Free energy of the spin-½ transverse-field Ising ferromagnet on the medial bow-tie lattice at T = 3

The infinite medial bow-tie lattice has sites A to E in each cell (x,y). The bonds are A–B, A–C, A–D(0,−1), A–E(0,−1), B–C, B–C(−1,0), B–D, C–E, D–E, D–E(−1,0) and their translates, where a bare letter means cell 0. Each site has Pauli matrices X, Y, Z, and H is the sum of −XᵢXⱼ over bonds and −4 Zᵢ over sites. Bound f = −T ln tr e^(−H/T) per site.

Bounds are rounded outwards (lower ones down, upper ones up). Gaps and their scale Δ come from the printed numbers, and Δ is rounded up.

Cover the lattice with copies of a tile of N sites. The product of their Gibbs states gives Nf ≤ −T ln tr e^(−H_tile/T) + ⟨cut bonds⟩ (Gibbs–Bogoliubov). For a lower bound, put bonds related by H's symmetries in one class, and divide each coupling in the tile by the share of its class that the tiles keep. H is then the mean of that tiling's symmetric images, and as f is concave in H, Nf is at least the scaled tile's free energy.

The tile 1 = A, 2 = B, 3 = C, 4 = D, 5 = E has the trace e^(6.80) + e^(4.97) + e^(4.27) + e^(4.02) + e^(3.67) + … ≈ 1293.78, and the cut bonds average zero, so f ≤ −4.2991. It lacks a class of bond, and so gives no lower bound.

These are the bounds from the most compact tiles found, with times that leave out that search.
N | bonds kept | f ≥ | f ≤ | time
5 | 6 of 10 | – | −4.2991 | 0.01 s
10 | 14 of 20 | −4.4720 | −4.3153 | 0.6 s

Now order the sites by y, then x, then letter. Give each a shield, a few earlier sites, and let h be its bonds to earlier sites plus its field. By strong subadditivity, f is at least the mean over sites of ⟨h⟩ − T[S(site and shield) − S(shield)]. Each term alone is at least −T ln λmax(R), where R is e^(−h/T) traced over the site.
A has the earlier neighbours E(0,−1), D(0,−1), and R has eigenvalues 4.057 (×2), 4.665 (×2). Its shield then grows by C(−1,0), E(−1,0).
B has the earlier neighbours A, C(−1,0), and R has eigenvalues 4.057 (×2), 4.665 (×2). Its shield then grows by E(−1,0), D(1,−1).
C has the earlier neighbours B, A, and R has eigenvalues 4.057 (×2), 4.665 (×2). Its shield then grows by D(1,−1), E(1,−1).
D has the earlier neighbours B, E(−1,0), and R has eigenvalues 4.057 (×2), 4.665 (×2). Its shield then grows by C, D(−1,0).
E has the earlier neighbours D, C, and R has eigenvalues 4.057 (×2), 4.665 (×2). Its shield then grows by D(1,−1), E(1,−1).
So −(3/5) ln(4.665 × 4.665 × 4.665 × 4.665 × 4.665) gives f ≥ −4.63. The Markov entropy decomposition instead minimizes that mean over density matrices that agree wherever their images under H's symmetries overlap, with shields grown to k sites. Its gap to the best tiling's f ≤ −4.3153 is given relative to Δ = 2.30, the most that the best lower bound lets f lie below −T ln 2.
k | unknown averages | f ≥ | gap/Δ | time
2 | 49 | −4.4187 | 4.5% | 0.3 s
3 | 221 | −4.3815 | 2.9% | 0.4 s
4 | 1075 | −4.3751 | 2.6% | 3 s

These are some uncertified averages in the density matrices that attain those bounds, with a dash where none of them holds the sites.
average | k = 2 | k = 3 | k = 4
⟨XX⟩ on A, B | 0.236 | 0.211 | 0.198
⟨XX⟩ on B, C | 0.246 | 0.209 | 0.204
⟨XX⟩ on B, C(−1,0) | 0.242 | 0.196 | 0.179
⟨XX⟩ on B, D | 0.244 | 0.197 | 0.184
⟨Z⟩ on A | 0.802 | 0.811 | 0.818
⟨Z⟩ on B | 0.798 | 0.815 | 0.819
⟨XX⟩ on A, C(−1,0) | 0.447 | 0.135 | 0.066
⟨XX⟩ on E(0,−1), C(−1,0) | – | 0.341 | 0.069
⟨XX⟩ on D(0,−1), C(−1,0) | – | 0.119 | 0.041

For comparison, the high-temperature series −T ln 2 − 9T⁻¹ − (2/5)T⁻² + (953/30)T⁻³ is no bound. It is set beside the bounds on f here.
T | k = 3 ≥ | tiles ≤ | series
12 | −9.056 | −9.028 | −9.052
6 | −5.548 | −5.497 | −5.523
3 | −4.382 | −4.315 | −3.947
3/2 | −4.181 | −4.107 | 2.195
3/4 | −4.191 | −4.095 | 62.068